Temple's inequality by Wick ordering in three dimensions

(a) A particle in three dimensions has H = −∇² + V with V = y⁴/4 + z⁴/10 + x² − xz/5 + y² − 2yz + z² (ħ²/2m = 1). E₀ is its lowest energy. Enclose E₀ from the mean and variance of H in a Gaussian.
(b) As in (a), with V = y⁴/4 + z⁴/10 + x² − xz/5 + y² − 2yz + 4z².

Bounds are rounded outwards (lower ones down, upper ones up), and energy variances are rounded up. Gaps and percentages come from the rounded numbers as printed.

(a) The ground state is unchanged by every reversal of coordinates that keeps V; let E₁ be the next such level. With V₀ = 9x²/16 + 9y²/16 + 9z²/16,
  V − V₀ = (1/4)(y² − 2z²/5 − 29/40)² + (3/50)(z² − 83/48)² + (1/5)(yz − 2)² + (7/16)(x − 8z/35)² + (4/5)(y − 3z/4)² + 19z²/700 − 8531/7680
V₀'s first such excited state is the one that grows as x² times its Gaussian, at 3/4 + 3/4 + 3/4 + 3/2 + 3/2 = 21/4, so E₁ ≥ 21/4 − 8531/7680 > 41/10 = ρ. If E₁ ≥ ρ, then (H − E₀)(H − ρ) ≥ 0, so a state of mean energy η < ρ and variance σ² gives Temple's bounds η − σ²/(ρ − η) ≤ E₀ ≤ η.

If a Gaussian φ² gives x the variance α, the Wick powers :x²: = x² − α, :x³: = x³ − 3αx and :x⁴: = x⁴ − 6αx² + 3α² are orthogonal, with ⟨(:xⁿ:)²⟩ = n!αⁿ. Mixed powers are their products. In them, the constant term of Hφ/φ is η and the rest gives σ².

Take φ = e^(−x²/2 − y²/2 − z²/2), with variances (1/2, 1/2, 1/2). Then
  Hφ/φ = y⁴/4 + z⁴/10 − xz/5 − 2yz + 3
    = (1/4):y⁴: + (1/10):z⁴: − (1/5):xz: + (3/4):y²: − 2:yz: + (3/10):z²: + 261/80
  σ² = (1/4)²(3/2) + (1/10)²(3/2) + (1/5)²(1/4) + (3/4)²(1/2) + 2²(1/4) + (3/10)²(1/2) ≤ 1.45
with 69% of that from :yz:. So η = 261/80 and E₀ ≥ 261/80 − 1.45/(41/10 − 261/80) = 8207/5360 > 1.53.

Take φ = e^(−x²/2 − 5y²/8 − 5z²/8), with variances (1/2, 2/5, 2/5). Then
  Hφ/φ = y⁴/4 + z⁴/10 − xz/5 − 9y²/16 − 2yz − 9z²/16 + 7/2
    = (1/4):y⁴: + (1/10):z⁴: − (1/5):xz: + (3/80):y²: − 2:yz: − (129/400):z²: + 1609/500
  σ² = (1/4)²(384/625) + (1/10)²(384/625) + (1/5)²(1/5) + (3/80)²(8/25) + 2²(4/25) + (129/400)²(8/25) ≤ 0.727
with 88% of that from :yz:. So η = 1609/500 and E₀ ≥ 1609/500 − 0.727/(41/10 − 1609/500) > 2.39.

So 2.39 ≤ E₀ ≤ 3.22, a gap of 27% of the zero-point energy (3.03). Numerically (uncertified) E₀ ≈ 3.030. On the same scale the lower bounds 1.53 and 2.39 miss it by 50% and 21%, and the upper bounds 3.27 and 3.22 by 7.9% and 6.3%.

(b) With V₀ = 81x²/100 + 81y²/100 + 9z²/4,
  V − V₀ = (1/4)(y² − z²/2 − 28/25)² + (3/80)(z² − 2/5)² + y²z²/4 + (19/100)(x − 10z/19)² + (3/4)(y − 4z/3)² + 13z²/114 − 799/2500
V₀'s first such excited state is the one that grows as x² times its Gaussian, at 9/10 + 9/10 + 3/2 + 9/5 + 9/5 = 69/10, so E₁ ≥ 69/10 − 799/2500 > 13/2 = ρ.

Take φ = e^(−x²/2 − y²/2 − z²), with variances (1/2, 1/2, 1/4). Then
  Hφ/φ = y⁴/4 + z⁴/10 − xz/5 − 2yz + 4
    = (1/4):y⁴: + (1/10):z⁴: − (1/5):xz: + (3/4):y²: − 2:yz: + (3/20):z²: + 673/160
  σ² = (1/4)²(3/2) + (1/10)²(3/32) + (1/5)²(1/8) + (3/4)²(1/2) + 2²(1/8) + (3/20)²(1/8) ≤ 0.884
with 57% of that from :yz:. So η = 673/160 and E₀ ≥ 673/160 − 0.884/(13/2 − 673/160) > 3.820.

Take φ = e^(−x²/2 − 3y²/4 − z²), with variances (1/2, 1/3, 1/4). Then
  Hφ/φ = y⁴/4 + z⁴/10 − xz/5 − 5y²/4 − 2yz + 9/2
    = (1/4):y⁴: + (1/10):z⁴: − (1/5):xz: − (3/4):y²: − 2:yz: + (3/20):z²: + 2009/480
  σ² = (1/4)²(8/27) + (1/10)²(3/32) + (1/5)²(1/8) + (3/4)²(2/9) + 2²(1/12) + (3/20)²(1/8) ≤ 0.486
with 69% of that from :yz:. So η = 2009/480 and E₀ ≥ 2009/480 − 0.486/(13/2 − 2009/480) > 3.975.

So 3.975 ≤ E₀ ≤ 4.186, a gap of 5.2% of the zero-point energy. Numerically (uncertified) E₀ ≈ 4.0970. On the same scale the lower bounds 3.820 and 3.975 miss it by 6.8% and 3.0%, and the upper bounds 4.207 and 4.186 by 2.7% and 2.2%.